Contact forces on a line: energy bounds for AAB, AAAB, AAAAB and AAAAAB with masses 6 : 1

Particles on a continuous line, at zero total momentum, have H = Σpᵢ²/2mᵢ − Σgᵢⱼ δ(xᵢ − xⱼ), with ħ = 1, masses m_A = 6 and m_B = 1, and couplings g_AA = 0 and g_AB = 1. Like particles are bosons. Bound the bottom E of the spectrum of AAB, AAAB, AAAAB and AAAAAB, and test its stability.

Bounds given as decimals are rounded outwards (lower ones down, upper ones up), and decimal values of ε down. Percentages come from the printed numbers.

Pairs. If the kinetic energy is shared out as Σaᵢⱼpᵢⱼ², with pᵢⱼ conjugate to xᵢ − xⱼ, each attractive pair contributes at least −g²/4a. With μ the reduced mass, the naive a = 1/[2μ(N − 1)], for N particles, drops the pairs' overall motion, and Hall and Post's a = (mᵢ + mⱼ)/(2μΣm) does not. Their optimized version also mixes spectators' momenta into each pᵢⱼ (particles are numbered alphabetically). Percentages are gaps to the best upper bound, relative to its size.
For AAB, the attractive pairs AB get a = 7/24 and E ≥ 2 × (−6/7) = −12/7 (67%), or a = 49/156 and E ≥ 2 × (−39/49) = −78/49 (55%). With p₁₃ = (p₁ − p₃)/2 + (5/76)p₂, the shares can be a = 0.4418, rounded down, and E ≥ −1.132 (10%).
For AAAB, the attractive pairs AB get a = 7/36 and E ≥ 3 × (−9/7) = −27/7 (126%), or a = 49/228 and E ≥ 3 × (−57/49) = −171/49 (104%). With p₁₄ = (p₁ − p₄)/2 + (3/106)(p₂ + p₃), the shares can be a = 0.3743, rounded down, and E ≥ −2.004 (17%).
For AAAAB, the attractive pairs AB get a = 7/48 and E ≥ 4 × (−12/7) = −48/7 (176%), or a = 49/300 and E ≥ 4 × (−75/49) = −300/49 (147%). With p₁₅ = (p₁ − p₅)/2 + (1/602)(p₂ + p₃ + p₄), the shares can be a = 0.3320, rounded down, and E ≥ −3.013 (21%).
For AAAAAB, the attractive pairs AB get a = 7/60 and E ≥ 5 × (−15/7) = −75/7 (224%), or a = 49/372 and E ≥ 5 × (−93/49) = −465/49 (187%). With p₁₆ = (p₁ − p₆)/2 − (7/310)(p₂ + p₃ + p₄ + p₅), the shares can be a = 0.30513, rounded down, and E ≥ −4.097 (24%).

Orderings. Cut space into the orderings of the particles, and split each contact's g into shares y and y′ for the two orderings that meet there. In one ordering, give the particles numbers u that step up by y from left to right. Completing the squares |∂ᵢΨ + 2mᵢuᵢΨ|², with Σmu shifted to 0, absorbs those shares and leaves the energy ε = −2[Σmu² − (Σmu)²/Σm], so E ≥ min ε. One choice is y = g/2. Another is Barta's, 2mᵢuᵢ = −∂ᵢ ln ψ for ψ = exp(−Σκᵢⱼ|xᵢ − xⱼ|) with κ = μg, and then ε is ψ's local energy. Mirror images are counted together.
For AAB, κ = 0 (AA) and 6/7 (AB).
ordering | ε for y = g/2 | 2mu from ψ | its ε
AAB | −6/13 | −6/7, −6/7, 12/7 | −78/49
ABA | −6 | −6/7, 0, 6/7 | −6/49
Halving is limited by ABA, where u = (0, 1/2, 1) and E ≥ −2[25/4 − (13/2)²/13] = −6 (485%). Barta's choice is limited by AAB, and gives E ≥ −78/49 (55%).
For AAAB, κ = 0 (AA) and 6/7 (AB).
ordering | ε for y = g/2 | 2mu from ψ | its ε
AAAB | −9/19 | −6/7, −6/7, −6/7, 18/7 | −171/49
AABA | −153/19 | −6/7, −6/7, 6/7, 6/7 | −27/49
Halving is limited by AABA, where u = (0, 0, 1/2, 1) and E ≥ −2[25/4 − (13/2)²/19] = −153/19 (371%). Barta's choice is limited by AAAB, and gives E ≥ −171/49 (104%).
For AAAAB, κ = 0 (AA) and 6/7 (AB).
ordering | ε for y = g/2 | 2mu from ψ | its ε
AAAAB | −12/25 | −6/7, −6/7, −6/7, −6/7, 24/7 | −300/49
AAABA | −228/25 | −6/7, −6/7, −6/7, 12/7, 6/7 | −12/7
AABAA | −12 | −6/7, −6/7, 0, 6/7, 6/7 | −12/49
Halving is limited by AABAA, where u = (0, 0, 1/2, 1, 1) and E ≥ −2[49/4 − (25/2)²/25] = −12 (384%). Barta's choice is limited by AAAAB, and gives E ≥ −300/49 (147%).
For AAAAAB, κ = 0 (AA) and 6/7 (AB).
ordering | ε for y = g/2 | 2mu from ψ | its ε
AAAAAB | −15/31 | −6/7, −6/7, −6/7, −6/7, −6/7, 30/7 | −465/49
AAAABA | −303/31 | −6/7, −6/7, −6/7, −6/7, 18/7, 6/7 | −177/49
AAABAA | −447/31 | −6/7, −6/7, −6/7, 6/7, 6/7, 6/7 | −33/49
Halving is limited by AAABAA, where u = (0, 0, 0, 1/2, 1, 1) and E ≥ −2[49/4 − (25/2)²/31] = −447/31 (337%). Barta's choice is limited by AAAAAB, and gives E ≥ −465/49 (187%).

Best shares. Maximizing min ε, with y + y′ ≥ g at each contact, is a convex problem, whose solution is rounded here. The last column compares its multipliers with the orderings' probabilities in the best one-term trial state, each rounded so that they add up to 1. For AAB:
ordering | y | ε | probability
AAB | 0, 0.78 | −1.124 | 0.783 / 0.667
ABA | 0.22, 0.22 | −1.162 | 0.217 / 0.333
So E ≥ −1.162, and with six decimals in y, E ≥ −1.132 (10%, 0.05 s).
For AAAB:
ordering | y | ε | probability
AAAB | 0, 0, 1.03 | −2.011 | 0.646 / 0.475
AABA | 0, 0.5, −0.03 | −1.991 | 0.354 / 0.525
So E ≥ −2.011, and with six decimals in y, E ≥ −2.004 (17%, 0.01 s).
For AAAAB:
ordering | y | ε | probability
AAAAB | 0, 0, 0, 1.25 | −3.000 | 0.547 / 0.358
AAABA | 0, 0, 0.75, −0.25 | −3.000 | 0.312 / 0.424
AABAA | 0, 0.25, 0.25, 0 | −3.000 | 0.141 / 0.218
So E ≥ −3.000 (21%, 0.02 s).
For AAAAAB:
ordering | y | ε | probability
AAAAAB | 0, 0, 0, 0, 1.45 | −4.070 | 0.470 / 0.280
AAAABA | 0, 0, 0, 0.98, −0.45 | −4.176 | 0.283 / 0.347
AAABAA | 0, 0, 0.5, 0.02, 0 | −4.059 | 0.247 / 0.373
So E ≥ −4.176, and with six decimals in y, E ≥ −4.097 (24%, 0.02 s).

Upper bounds. The state exp(−Σ c × gap between neighbours) is continuous if each rate c depends only on the two groups that the gap separates, and an ordering then has weight Π1/c, as does its mirror image.
For AAB, ψ has c = 6/7 (A|AB) and 12/7 (B|AA), and the weighted mean of its ε gives E ≤ −6/7. Rates (1.5, 1.5) give −1.000, and a sum of six such terms gives −1.026 (0.2 s).
For AAAB, ψ has c = 6/7 (A|AAB), 18/7 (B|AAA) and 12/7 (AA|AB), and the weighted mean of its ε gives E ≤ −9/7. Rates (1.9, 2.1, 2.6) give −1.674, and a sum of six such terms gives −1.709 (1.8 s).
For AAAAB, ψ has c = 6/7 (A|AAAB), 24/7 (B|AAAA), 12/7 (AA|AAB) and 18/7 (AB|AAA), and the weighted mean of its ε gives E ≤ −12/7. Rates (2.2, 2.6, 3.4, 3.5) give −2.426, and a sum of six such terms gives −2.481 (1.6 s).
For AAAAAB, ψ has c = 6/7 (A|AAAAB), 30/7 (B|AAAAA), 12/7 (AA|AAAB), 24/7 (AB|AAAA) and 18/7 (AAA|AAB), and the weighted mean of its ε gives E ≤ −15/7. Rates (2.5, 3.1, 4, 4.3, 4.7) give −3.238, and a sum of six such terms gives −3.302 (1.7 s).

Result. The same method bounds the fragments, whose energies are the break-up thresholds. For AAB, −1.132 ≤ E ≤ −1.026. The thresholds obey E(AB) ≥ −3/7 and E(AA) ≥ 0, so AAB is stable by at least 0.59. For AAAB, −2.004 ≤ E ≤ −1.709. The thresholds obey E(AAB) ≥ −1.132, E(AB) + E(AA) ≥ −0.429 and E(AAA) ≥ 0, so AAAB is stable by at least 0.57. For AAAAB, −3.000 ≤ E ≤ −2.481. The thresholds obey E(AAAB) ≥ −2.004, E(AAB) + E(AA) ≥ −1.132, E(AAA) + E(AB) ≥ −0.429 and E(AAAA) ≥ 0, so AAAAB is stable by at least 0.47. For AAAAAB, −4.097 ≤ E ≤ −3.302. The thresholds obey E(AAAAB) ≥ −3.000, E(AAAB) + E(AA) ≥ −2.004, E(AAB) + E(AAA) ≥ −1.132 and E(AAAA) + E(AB) ≥ −0.429, and the rest are no lower than the last, so AAAAAB is stable by at least 0.30.